Building Bazley's bound for ¹Σ⁺, ³Σ⁺ and ³Π in Li₂⁴⁺ beside two charges −1/2 (line, R = 0.8 bohr)

Two electrons move in the continuum around fixed point charges: Li(1), X(1), Li(2) and X(2) lie on a line in that order, with spacing R, where R = 0.8. In atomic units Ĥ = h₁ + h₂ + 1/r₁₂, with h = −∇²/2 − 3/r_Li(1) + (1/2)/r_X(1) − 3/r_Li(2) + (1/2)/r_X(2). Energies omit the Coulomb energy among the centres, −3·(3/2)/0.8 + (1/4)/1.6 + 9/1.6 − (3/2)/2.4 ≈ −0.469. The point group is C∞v, of whose rotations about the z axis only multiples of 45° are used to sort the states. In each of the sectors ¹Σ⁺ (totally symmetric), ³Σ⁺ and ³Π (transforming like x), the levels are E₀ ≤ E₁ ≤ …, with each multiplet counted once. Which configurations carry the lower bound on E₀?

Bounds are rounded outwards (lower ones down, upper ones up). Gaps and percentages come from the printed numbers.

The states of h below −0.56 are counted by the eigenvalues above 1 of its Birman–Schwinger kernel. Expanding that in 2024 Sturmians, with a bound on the rest, shows that eigenvalue number 32 is at most 0.979, so there are only 31: 11×σ + 6×π + 3×δ + φ. Gaussian orbitals |i⟩ approximate those, and 2×π + 4×σ more, marked °, allow for correlation. Bounds on their residuals prove h ≥ Σ eᵢ|i⟩⟨i| − 0.56(1 − P), where P projects on all 39. These are the main ones used below, with their radius about the centre of |charge|, their mean inverse distance from each kind of centre (which shows where they sit) and their e:

orbital | √⟨r²⟩ | ⟨1/r_Li(1)⟩ | ⟨1/r_X(1)⟩ | ⟨1/r_Li(2)⟩ | ⟨1/r_X(2)⟩ | e
1σ | 1.01 | 2.56 | 1.29 | 0.99 | 0.53 | −5.642
2σ | 0.932 | 1.10 | 1.19 | 2.61 | 1.04 | −5.071
1π | 1.58 | 0.77 | 0.81 | 0.69 | 0.50 | −2.255
3σ | 1.84 | 0.80 | 0.70 | 0.75 | 0.49 | −1.959
4σ | 2.1 | 0.84 | 0.77 | 0.58 | 0.42 | −1.824
5σ | 2.4 | 0.49 | 0.56 | 0.67 | 0.73 | −1.519
2π | 2.1 | 0.59 | 0.59 | 0.62 | 0.53 | −1.488
3π | 3.4 | 0.40 | 0.41 | 0.37 | 0.31 | −1.116
6σ | 3.8 | 0.39 | 0.35 | 0.36 | 0.29 | −0.992
7σ | 4.1 | 0.41 | 0.40 | 0.33 | 0.27 | −0.946
6π | 5.8 | 0.25 | 0.25 | 0.23 | 0.21 | −0.663
12σ° | 2.4 | 1.32 | 1.01 | 1.31 | 0.73 | −0.306
13σ° | 1.7 | 1.39 | 1.08 | 0.98 | 0.73 | −0.128
8π° | 2.6 | 1.06 | 0.86 | 0.78 | 0.48 | −0.085
14σ° | 2.6 | 1.00 | 1.01 | 1.85 | 0.65 | 0.097
15σ° | 2.4 | 1.95 | 0.87 | 1.50 | 0.61 | 0.229

Without repulsion a configuration has its bare energy, the sum of its e. A state with an electron outside P is only known to lie above −5.642 − 0.56 = −6.202, a ceiling on every bound from these orbitals. Bazley's projection restores part of the repulsion: by Cauchy–Schwarz, 1/r₁₂ is at least the operator that is (Q r₁₂ Q)⁻¹ on a set Q of configurations and 0 elsewhere, so that replacement lowers every level. A bound is set either by an eigenvalue of the matrix inside Q or by something left outside. Q starts from the lowest configuration. Each later step adds the lowest one outside if that holds the bound down, and otherwise the one that gains most at that step. The first few give a certificate: with their bare energies D on a diagonal and a rounded matrix M ≥ Q r₁₂ Q, completing squares in D + M⁻¹ − x leaves as many negative ones as there are eigenvalues below x. That is done with the exact M⁻¹ and shown rounded, without terms under 0.0005, and rounding M and x can leave it a little below the table's row for the same configurations. The conclusions use each table's last row, and not these short certificates.

¹Σ⁺ has 15·16/2 (σ⊗σ) + 8·9/2 (π⊗π) + 3·4/2 (δ⊗δ) + 1·2/2 (φ⊗φ) = 163 configurations. From above, 256 correlated Gaussians give −10.2368, which leaves 1.0472 to recover from bare (1σ)².

added to Q | its bare energy | bound set by | E₀ ≥ | recovered
(1σ)² | −5.642 − 5.642 = −11.284 | 1σ 2σ | −10.713 | 54.5%
1σ 2σ | −5.642 − 5.071 = −10.713 | Q's matrix | −10.333 | 90.8%
(2σ)² | −5.071 − 5.071 = −10.142 | Q's matrix | −10.320 | 92.1%
1σ 4σ | −5.642 − 1.824 = −7.466 | Q's matrix | −10.311 | 92.9%
1σ 15σ° | −5.642 + 0.229 = −5.413 | Q's matrix | −10.306 | 93.4%
1σ 3σ | −5.642 − 1.959 = −7.601 | Q's matrix | −10.301 | 93.9%
1σ 6σ | −5.642 − 0.992 = −6.634 | Q's matrix | −10.298 | 94.2%
all 163 |  | Q's matrix | −10.264 | 97.4%

For the first three, with x = −10.321:

rows of M | rows of M⁻¹, to four decimals | diagonal of D + M⁻¹ − x
0.981  −0.324  0.276 | 1.1700  0.2653  −0.2241 | 0.2070
−0.324  1.140  −0.342 | 0.2653  1.0338  0.2706 | 0.6418
0.276  −0.342  1.036 | −0.2241  0.2706  1.1143 | 1.2933

The quadratic form is about 1.293(v₃ − 0.173v₁ + 0.209v₂)² + 0.585(v₂ + 0.534v₁)² + 0.0016v₁². Outside Q nothing is below 1σ 3σ at −7.601, so E₀ ≥ −10.321, against the table's −10.320.

³Σ⁺ has 15·14/2 (σ⊗σ) + 8·7/2 (π⊗π) + 3·2/2 (δ⊗δ) = 136 configurations. From above, 256 correlated Gaussians give −10.0754, which leaves 0.6376 to recover from bare 1σ 2σ.

added to Q | its bare energy | bound set by | E₀ ≥ | recovered
1σ 2σ | −5.642 − 5.071 = −10.713 | Q's matrix | −10.122 | 92.7%
2σ 4σ | −5.071 − 1.824 = −6.895 | Q's matrix | −10.113 | 94.1%
1σ 13σ° | −5.642 − 0.128 = −5.770 | Q's matrix | −10.110 | 94.6%
1σ 5σ | −5.642 − 1.519 = −7.161 | Q's matrix | −10.108 | 94.9%
1σ 12σ° | −5.642 − 0.306 = −5.948 | Q's matrix | −10.105 | 95.4%
2σ 14σ° | −5.071 + 0.097 = −4.974 | Q's matrix | −10.102 | 95.8%
2σ 7σ | −5.071 − 0.946 = −6.017 | Q's matrix | −10.099 | 96.3%
all 136 |  | Q's matrix | −10.086 | 98.3%

For the first three, with x = −10.111:

rows of M | rows of M⁻¹, to four decimals | diagonal of D + M⁻¹ − x
1.692  −0.259  −0.127 | 0.6044  0.0646  0.0465 | 0.0024
−0.259  2.365  0.083 | 0.0646  0.4305  −0.0180 | 3.6465
−0.127  0.083  1.534 | 0.0465  −0.0180  0.6567 | 4.9977

The quadratic form is about 4.998(v₃ + 0.009v₁ − 0.004v₂)² + 3.646(v₂ + 0.018v₁)² + 0.0008v₁². Outside Q nothing is below 1σ 3σ at −7.601, so E₀ ≥ −10.111, against the table's −10.110.

³Π has 15·8 (σ⊗π) + 8·3 (π⊗δ) + 3·1 (δ⊗φ) = 147 configurations. From above, 256 correlated Gaussians give −7.2484, which leaves 0.6486 to recover from bare 1σ 1π.

added to Q | its bare energy | bound set by | E₀ ≥ | recovered
1σ 1π | −5.642 − 2.255 = −7.897 | 2σ 1π | −7.326 | 88.0%
2σ 1π | −5.071 − 2.255 = −7.326 | Q's matrix | −7.313 | 90.0%
1σ 3π | −5.642 − 1.116 = −6.758 | Q's matrix | −7.302 | 91.7%
2σ 2π | −5.071 − 1.488 = −6.559 | Q's matrix | −7.297 | 92.5%
1σ 8π° | −5.642 − 0.085 = −5.727 | Q's matrix | −7.293 | 93.1%
1σ 6π | −5.642 − 0.663 = −6.305 | Q's matrix | −7.288 | 93.9%
1π 3σ | −2.255 − 1.959 = −4.214 | Q's matrix | −7.284 | 94.5%
all 147 |  | Q's matrix | −7.264 | 97.6%

For the first three, with x = −7.303:

rows of M | rows of M⁻¹, to four decimals | diagonal of D + M⁻¹ − x
1.711  −0.053  −0.394 | 0.6018  0.0182  0.0729 | 0.0078
−0.053  1.779  −0.007 | 0.0182  0.5627  0.0034 | 0.5397
−0.394  −0.007  3.253 | 0.0729  0.0034  0.3162 | 0.8612

The quadratic form is about 0.861(v₃ + 0.085v₁ + 0.004v₂)² + 0.540(v₂ + 0.033v₁)² + 0.0010v₁². Outside Q nothing is below 1σ 2π at −7.130, so E₀ ≥ −7.303, against the table's −7.302.

Taking out of the full Q every configuration with an orbital of one symmetry lowers the bounds by:

orbitals | ¹Σ⁺ | ³Σ⁺ | ³Π
σ | 1.020 (to bare (1σ)²) | 0.627 (to bare 1σ 2σ) | 0.633 (to bare 1σ 1π)
π | 0.010 | 0.002 | 0.633 (to bare 1σ 1π)
δ | under 0.001 | under 0.001 | 0.003
φ | under 0.001 | unused | under 0.001

The full bounds took 38 s. In the vector that attains each (uncertified), the slack comes from the projected repulsion and from replacing h by e. Those two parts reach from the unrounded bound up to that vector's own true energy, and so need not add up to the gap to the Gaussians' upper bound. That gap is also given relative to the ionization energy (the ion's ground energy, from a separate trial function, less this level's upper bound: −5.639 + 10.236 = 4.597 for ¹Σ⁺, −5.639 + 10.075 = 4.436 for ³Σ⁺, −5.639 + 7.248 = 1.609 for ³Π).

sector | leading weights | true − projected repulsion | ⟨h₁ + h₂⟩ − bare | gap
¹Σ⁺ | (1σ)² 0.668, 1σ 2σ 0.253, (2σ)² 0.074 | 0.8019 − 0.7777 = 0.0242 | 0.0077 | 0.0272 (0.59%)
³Σ⁺ | 1σ 2σ 0.998, 2σ 4σ 0.00062, 1σ 5σ 0.00021 | 0.6246 − 0.6207 = 0.0039 | 0.0071 | 0.0106 (0.24%)
³Π | 1σ 1π 0.969, 1σ 3π 0.013, 1σ 2π 0.0075 | 0.6085 − 0.5968 = 0.0117 | 0.0076 | 0.0156 (0.97%)